The 2pπ level of an electron and the charges 3 and −2 at R = 4 bohr

An electron in ℝ³ has H = −½Δ − 3/r_A + 2/r_B in atomic units, with A and B fixed 4 apart. In ξ = (r_A+r_B)/4 and η = (r_B−r_A)/4, 2pπ has axial angular momentum m = 1, no node in ξ and no node in η. We enclose the 2pπ eigenvalue E.

Bounds are rounded outwards (lower ones down, upper ones up). Gaps and percentages come from the printed numbers, unless stated otherwise.

At R = 0 the level is the 2p state of charge 1, at −1/8. At large R, 2pπ becomes A's n = 2 parabolic state with n₁ = 0, n₂ = 0, at −9/8. The multipole series −9/8 + 2/R − 4/(3R³) estimates −0.646, without proof.

With E = −(1/8)p², 2r_Ar_B(H−E) splits into
X = −∂(ξ²−1)∂ + 1/(ξ²−1) + p²(ξ²−1) − 4ξ on ξ > 1 and Y = −∂(1−η²)∂ + 1/(1−η²) + p²(1−η²) − 20η on |η| < 1.
Let α be X's lowest eigenvalue, and β Y's lowest. Both grow with p, and they cancel at the p of 2pπ. So any p and λ with α ≥ λ ≥ −β prove E ≥ −(1/8)p², and the reverse inequalities prove the reverse.

For a lower bound take p = 2.3 and λ = 5.42, and put ν = 4/2p = 20/23 and x = 4.6(ξ−1). Expand in Laguerre functions, f = √x e^(−x/2) Σ cₖLₖ⁽¹⁾(x), whose squared norms go as the binomials C(k+1,1). X is the diagonal 9.2(k+1) − ν(ν−1) − 4, plus D†D with D = x d/dx + x/2 + 3/23, minus 2.3/(x+9.2). D†D is a sum of squares that link neighbouring k. The last term is −1/4 plus more squares, since f²x/(x+9.2) is the minimum of (f−d)² + xd²/9.2 over a second series d with coefficients dₖ. Dropping the squares that reach k ≥ 2 can only lower X − 5.42. It leaves a diagonal tail ≥ 18.0 and this form, exact in the proof and rounded here:
−0.3566c₀² + 17.69c₁² + (−0.6304c₀ + 2c₁)² + 0.25(c₀ − d₀)² + 0.5(c₁ − d₁)² + 0.05435(d₀ − d₁)².
Gaussian elimination, here and below on the exact form, gives the pivots 0.304 (d₀), 0.0855 (c₀), 0.521 (d₁), 1.02 (c₁). Each negative one counts an eigenvalue under λ, and with no negative pivot, α ≥ 5.42.

On series Σ (2l+1)uₗPₗ⁽¹⁾(η) of associated Legendre functions, Y + 5.42 has the form Σ C(l+1,2)[(2l+1)(l²+l−14.58)uₗ² + 20(l+2)(uₗ−uₗ₊₁)² + 5.29(l+2)(l+3)(uₗ−uₗ₊₂)²/(2l+3)]. Dropping the squares that reach l ≥ 7 leaves a tail ≥ 41.42 and this symmetric 6×6 band matrix:
l | diagonal | to l+1 | to l+2 | pivot
1 | 34.96 | −60 | −12.70 | 35.0
2 | 216.6 | −240 | −45.34 | 114
3 | 850.1 | −600 | −105.8 | 243
4 | 2535 | −1200 | −202.0 | 471
5 | 5950 | −2100 | – | 1079
6 | 9788 | – | – | 2710
With no negative pivot, β ≥ −5.42 and E ≥ −(1/8)(2.3)² ≥ −0.662.

For an upper bound keep every square, but set the coefficients with k ≥ 2 or l ≥ 7 to zero, which can only raise α and β. At p = 2.28, λ = 5.4 and ν = 50/57, X − 5.4 gives
−0.4223c₀² + 17.40c₁² + (−0.6228c₀ + 2c₁)² + 2(−1.623c₁)² + 0.25(c₀ − d₀)² + 0.5(c₁ − d₁)² + 0.05482(d₀ − d₁)² + 0.1645d₁²,
which is about −2.3 at (d₀, c₀, d₁, c₁) = (9, 12, 1, 1), so α < 5.4. Y + 5.4 gives Σ C(l+1,2)[(2l+1)(l²+l−14.6)uₗ² + 20(l+2)(uₗ−uₗ₊₁)² + 5.1984(l+2)(l+3)(uₗ−uₗ₊₂)²/(2l+3)], which is about −8389 at (u₁, u₂, u₃, u₄, u₅, u₆) = (200, 107, 44, 14, 4, 1). So β < −5.4 and E < −0.649.

Keeping N Laguerre and L Legendre terms, and tuning p, gives these bounds on E. The spreads are the distances between the two bounds on α, and on β, at the true p.
N | L | α spread | β spread | lower | upper | gap/(−E) | time
0 | 0 | – | – | −3.79 | none | – | 5 ms
2 | 2 | 0.02 | 13 | −2.47 | −0.39 | 317% | 9 ms
2 | 4 | 0.02 | 2 | −0.846 | −0.641 | 31% | 7 ms
2 | 6 | 0.02 | 0.02 | −0.6598 | −0.6564 | 0.52% | 10 ms
3 | 8 | 0.0009 | 6×10⁻⁵ | −0.656847 | −0.656763 | 0.013% | 7 ms
4 | 8 | 6×10⁻⁵ | 6×10⁻⁵ | −0.656789 | −0.656777 | 0.0018% | 8 ms
5 | 10 | 6×10⁻⁶ | 6×10⁻⁸ | −0.65677959 | −0.65677909 | 7.6×10⁻⁵% | 7 ms
6 | 10 | 6×10⁻⁷ | 6×10⁻⁸ | −0.656779251 | −0.656779192 | 9.0×10⁻⁶% | 9 ms
The first row, with no squares, solves 4p + 2/p − 4/p² = 22.25. With long cuts but one whole group of squares omitted, the bound is −1.37 without 20(1−η) (109% too low), −0.998 without p²(1−η²) (52% too low), −0.688 without D†D (4.8% too low) and −0.6601 without the differences of the dₖ (0.51% too low). The estimate −0.646 was 1.6% too high.

Uncertified, the eigenfunctions of X and Y for 2pπ have ⟨ξ⟩ = 1.395, ⟨ξ²⟩ = 2.024, ⟨η⟩ = 0.725 and ⟨η²⟩ = 0.561. So ⟨1/r_A⟩ = (1/2)(1.395 + 0.725)/(2.024 − 0.561) = 0.725, ⟨1/r_B⟩ = (1/2)(1.395 − 0.725)/(2.024 − 0.561) = 0.229. Their unrounded values give ⟨−½Δ⟩ = 1.06 and, by the virial theorem, dE/dR = −0.10.

Stretching the pair in 2pπ, cuts that reach a gap of 0.01% before rounding give:
R | p | N | L | E
2 | 0.85 | 5 | 6 | [−0.36062, −0.36059]
4 | 2.3 | 4 | 8 | [−0.65679, −0.65677]
6 | 3.8 | 3 | 9 | [−0.80048, −0.80043]
10 | 6.8 | 3 | 11 | [−0.92675, −0.92669]
15 | 11 | 2 | 14 | [−0.99220, −0.99213]
30 | 22 | 2 | 19 | [−1.0585, −1.0583]